Six protons and seven neutrons in the 0f7/2 shell with a Gaussian force: bounds on the lowest I = 13/2, T = 1/2 level

Six protons and seven neutrons occupy one j = 7/2 orbit, a finite basis of 16 states, as in the simplest model of ⁵³Fe on a ⁴⁰Ca core. In MeV,
H = −2 n₀ − 1.07 n₁ − 0.53 n₂ − 0.55 n₃ − 0.28 n₄ − 0.56 n₅ − 0.16 n₆ − 1.15 n₇,
where n_J counts the pairs of angular momentum J = 0, …, 7 (isospin 1 for even J, 0 for odd). The pair energies come, scaled and rounded, from an attraction ∝ exp(−r²/μ²) that acts only in even partial waves, with μ = 0.5 in units of the oscillator length. Bound E, the lowest of the two levels with total spin I = 13/2 and isospin T = 1/2.

Bounds are rounded outwards (lower ones down, upper ones up), and the certificate's collected terms down. Gaps and percentages come from the printed numbers.

⟨H⟩ depends only on the mean n_J ≥ 0, so minimizing it under any conditions that every state obeys bounds E from below. There are 13·12/2 = 78 pairs, so E ≥ 78·(−2) = −156. Written as a sum over pairs, T² fixes Y = n₀ + n₂ + n₄ + n₆ at T(T + 1)/2 + 3·13·11/8 = 54. Likewise I² fixes X = 2 n₁ + 6 n₂ + 12 n₃ + 20 n₄ + 30 n₅ + 42 n₆ + 56 n₇ at I(I + 1) + 13·11·j(j + 1) = 195/4 + 9009/4 = 2301. These sum rules give −93.68, at n₀ = 437/14, n₆ = 319/14 and n₇ = 24.

The square of the rank-k multipole operator (k = 2, …, 7) can't be negative. Recoupled into pairs, it is G_k = 13 + 2 Σ R_k(J) n_J ≥ 0, with R_k(J) = −8(−1)^J{7/2 7/2 J; 7/2 7/2 k} (a 6j symbol). The isovector one (k ≥ 1) is G′_k = 39 + 2 (Σ_(J even) − 3 Σ_(J odd)) R_k(J) n_J ≥ 0. The three holes form pairs too. In a channel of w = 2J + 1 (singlet) or 3(2J + 1) (triplet) states, reordering the operators counts h_J = n_J + w(1 − 2·13/16) ≥ 0 of them, so n₀ ≥ 15/8, n₁ ≥ 15/8, n₂ ≥ 75/8, n₃ ≥ 35/8, n₄ ≥ 135/8, n₅ ≥ 55/8, n₆ ≥ 195/8 and n₇ ≥ 75/8. The SO(5) quasi-spin Casimir gives n₀ = [(13 − v)(9 − v)/4 + t(t + 1) − 3/4]/8 at seniority v and reduced isospin t. State counting allows (v, t) = (3, 1/2), so n₀ = 15/8.

Of these 22 inequalities the minimum violates 14. Each step imposes the violated one that raises the bound most. Only the closest runners-up are named, and bounds come from the unrounded minima.
1. Imposing n₀ ≤ 15/8 gives E ≥ −52.36, at n₀ = 15/8, n₂ ≈ 34.23, n₆ = 859/48 and n₇ = 24. In its place, G₇ (which was −50) would give −64.28, G′₃ (which was −77) would give −66.59 and G₅ (which was −54) would give −70.26.
2. Imposing n₅ ≥ 55/8 gives E ≥ −46.47, at n₀ = 15/8, n₂ ≈ 29.26, n₅ = 55/8, n₆ = 823/36 and n₇ = 137/8. In its place, G′₁ (which was −120) would give −46.79, G₇ (which was −23) would give −47.45 and n₃ ≥ 35/8 would give −47.76.
3. Imposing n₃ ≥ 35/8 gives E ≥ −41.86, at n₀ = 15/8, n₂ = 287/12, n₃ = 35/8, n₅ = 55/8, n₆ = 677/24 and n₇ = 51/4. In its place, G₇ (which was −18) would give −42.60.
4. G₇ = 13 − (12870 n₀ − 10010 n₁ + 6006 n₂ − 2730 n₃ + 910 n₄ − 210 n₅ + 30 n₆ − 2 n₇)/6435 is −11.1 there. Imposing G₇ ≥ 0 gives E ≥ −39.47, at n₀ = 15/8, n₁ ≈ 3.77, n₂ ≈ 18.26, n₃ = 35/8, n₅ = 55/8, n₆ ≈ 33.87 and n₇ = 835/93. In its place, n₄ ≥ 135/8 would give −40.07.
5. Imposing n₄ ≥ 135/8 gives E ≥ −39.24, at n₀ = 15/8, n₁ ≈ 1.31, n₂ ≈ 11.65, n₃ = 35/8, n₄ = 135/8, n₅ = 55/8, n₆ ≈ 23.60 and n₇ ≈ 11.44. In its place, G₄ (which was −12) would give −39.27.
6. G′₁ = 39 − (126 n₀ − 354 n₁ + 102 n₂ − 234 n₃ + 46 n₄ − 18 n₅ − 42 n₆ + 294 n₇)/63 is −8.0 there. Imposing G′₁ ≥ 0 gives E ≥ −38.87, at n₀ = 15/8, n₁ ≈ 1.8924, n₂ = 689/64, n₃ = 35/8, n₄ = 135/8, n₅ = 55/8, n₆ ≈ 24.4844 and n₇ ≈ 10.8576. In its place, n₁ ≥ 15/8 would give −38.88.
Now all 22 hold, and G₇ is no longer tight. For a certificate, subtract the conditions with rounded multipliers, collect terms, and give all 78 pairs the lowest coefficient:
H ≥ H − 1.4083 (15/8 − n₀) − 0.55148 h₅ − 0.53481 h₃ − 0.10611 h₄ − 0.046302 G′₁ − 0.84579 (Y − 54) − 0.007338 (X − 2301)
≥ 66.0328 − 1.3449 n₀ − 1.3449 n₁ − 1.3449 n₂ − 1.3449 n₃ − 1.3449 n₄ − 1.3449 n₅ − 1.3449 n₆ − 1.3449 n₇
≥ 66.0328 − 78·1.3449 ≥ −38.87.
Leaving out one group at a time, the linear program falls to −40.55 without seniority, to −39.75 without the hole pairs and to −38.88 without the G′_k, and can spare the even-rank G_k or the odd-rank G_k.

Trial states in this sector bound E from above. One of greatest G₂, with n_J ≈ 1.88, 1.88, 9.38, 4.95, 18.01, 6.90, 24.74, 10.27, gives E ≤ −38.12. The best I = 13/2, T = 1/2 vector in 6 determinants (20 ms), with n_J ≈ 1.88, 1.88, 9.38, 4.66, 18.33, 7.13, 24.42, 10.34, gives E ≤ −38.20. The best vector's excess of 0.67 MeV over −38.87 comes from the certificate's terms (multiplier times value in the unrounded state), led by 0.046302·4.61 for G′₁ (32%), 0.10611·1.45 for h₄ (23%), 0.53481·0.282 for h₃ (23%) and 0.55148·0.257 for h₅ (21%). The other 1% is rounding.

For O of the form a†a†a† (T1) or a†a†a (T2), the three-body terms of O†O + OO† ≥ 0 cancel, which leaves 37 matrix conditions on the n_J, of size ≤ 8. Step 6 violates three, above all T2 at rank 5/2 and isospin 3/2. That one implies −25 n₀ + 120 n₁ − 18 n₂ + 85 n₃ + 10 n₅ + 32 n₆ − 112 n₇ ≥ 0, where step 6 has −5.5, and this cut alone gives −38.86. With all 37, a minimum (uncertified) has n_J ≈ 1.88, 2.00, 10.61, 4.38, 16.88, 6.88, 24.64, 10.75.
conditions | E ≥ | gap | time
sum rules | −93.68 | 3015% | <1 ms
linear program | −38.87 | 36% | 2 ms
+ T1 | −38.87 | 36% | 20 ms
+ T2 | −38.81 | 33% | 30 ms
Gaps to the upper bound are shares of the 1.84 MeV spread of the pair energies. So −38.81 ≤ E ≤ −38.20 MeV, with the lower bound from the T2 row, whose own certificate isn't printed.